The ground-state spin of Mn₈ as a cubane with a dangling site on each vertex

All 8 sites are Mn²⁺ (s = 5/2). H = Σ J Sᵢ·Sⱼ over 10 bonds (model values, cm⁻¹):
J = 6 on 1–2, 1–3, 1–4, 1–5, 2–3, 2–4, 2–6, 3–4, 3–7, 4–8
Without diagonalizing, which total spin from 0 to 20 has the least energy E(S)? M is the total Sᶻ.

Bounds are rounded outwards (lower ones down, upper ones up). Differences and the percentage come from the printed bounds.

Lieb–Mattis fails on the loop 1–2–3–1, with its 3 antiferromagnetic bonds. A best collinear state turns 3, 4, 5, 6 down and frustrates 1–2, 3–4, for an energy −375 + 2×75 = −225 and |M| = 0.

S(A) sums the spins on the sites A, and a ⊗ b → c gives the sizes of two spins and of their sum. In a coupled state Sᵢ acts as gᵢS(A) (projection theorem), with g = 1 at first. Joining A to B adds the energy K times the product S(A)·S(B), where K = Σ J gᵢgⱼ over the bonds between them:
  Align S(1,7) to 5: g = 1/2.
  Align S(2,8) to 5: g = 1/2.
  Align S(3,5) to 5: g = 1/2.
  Align S(4,6) to 5: g = 1/2.
  S(2,8) with S(4,6), 5 ⊗ 5 → 0: product (0 − 30 − 30)/2 = −30, K = 3×6×(1/2)×(1/2) = 4.5, energy −135.
  S(1,7) with S(3,5), 5 ⊗ 5 → 0: product (0 − 30 − 30)/2 = −30, K = 3×6×(1/2)×(1/2) = 4.5, energy −135.
So min E ≤ −2×135 = −270, with S = 0. A matrix-product state certifies E(0) ≤ −280.53. Any sector with a lower bound above that is out.

Split H − 12M into solvable pieces, whose minima add up to a lower bound. M′ is a piece's own M:
  6 S₁·S₅ − 12M′ is least at 5/2 ⊗ 5/2 → 1: 6×(−7.75) − 12×1 = −58.5; likewise S₂·S₆, S₃·S₇ and S₄·S₈
  3 S(1,2,3,4)² is least at spin 0: 3×0 = 0
The pieces' fields total 12 on every site. Subtract the squares' s(s+1) terms, 105. The sum is −4×58.5 − 105 = −339, so at M = S, E(S) ≥ −339 + 12S. That reaches −280.53 at S ≈ 4.87, and excludes S ≥ 5.

A moment bound minimizes ⟨H⟩ requiring only ⟨O†O⟩ ≥ 0 for spin polynomials O of a given degree (at degree 3, scalars and vectors on connected sites), and that S² acts as S(S+1) in the moments used. Optimality adds two facts about a sector's lowest state: ⟨[H, Sᵢ·Sⱼ×Sₖ]⟩ = 0, and ⟨[O, [H, O]]⟩ ≥ 0 for O = Σ c Sᵢ·Sⱼ. Certified bounds on E(S) (costs are for S = 0), with a dash where one wasn't run:
S | multiplets | degree 1 (4 moments, <0.1 s) ≥ | degree 2 (36, <0.1 s) ≥ | + optimality (36, <0.1 s) ≥ | + degree 3 (94, 0.2 s) ≥ | trial ≤
0 | 2666 | −315.01 | −283.89 | −283.59 | −281.03 | −280.53
1 | 7700 | −313.50 | −282.26 | −281.95 | −279.63 | −276.57
2 | 11,900 | −310.46 | −278.92 | – | – | –
3 | 14,875 | −305.81 | −273.78 | – | – | –
4 | 16,429 | −299.45 | −266.65 | – | – | –
The spins not listed are already excluded.

Degree 1 removes none; degree 2 removes S = 2, 3 and 4; optimality removes none; degree 3 removes S = 1. E(0) is enclosed to 0.5 cm⁻¹ (0.18% of 280.53). So the ground state has S = 0, as the collinear state suggests. The lowest level of another spin lies between −279.63 + 280.53 = 0.9 and −276.57 + 281.03 = 4.46 cm⁻¹ higher.

Uncertified, symmetrized ⟨Sᵢ·Sⱼ⟩ at S = 0 in the last relaxation (trial state in brackets), for one bond of each symmetry class: −2.40 (−2.38) on 1–2, −8.11 (−8.12) on 1–5.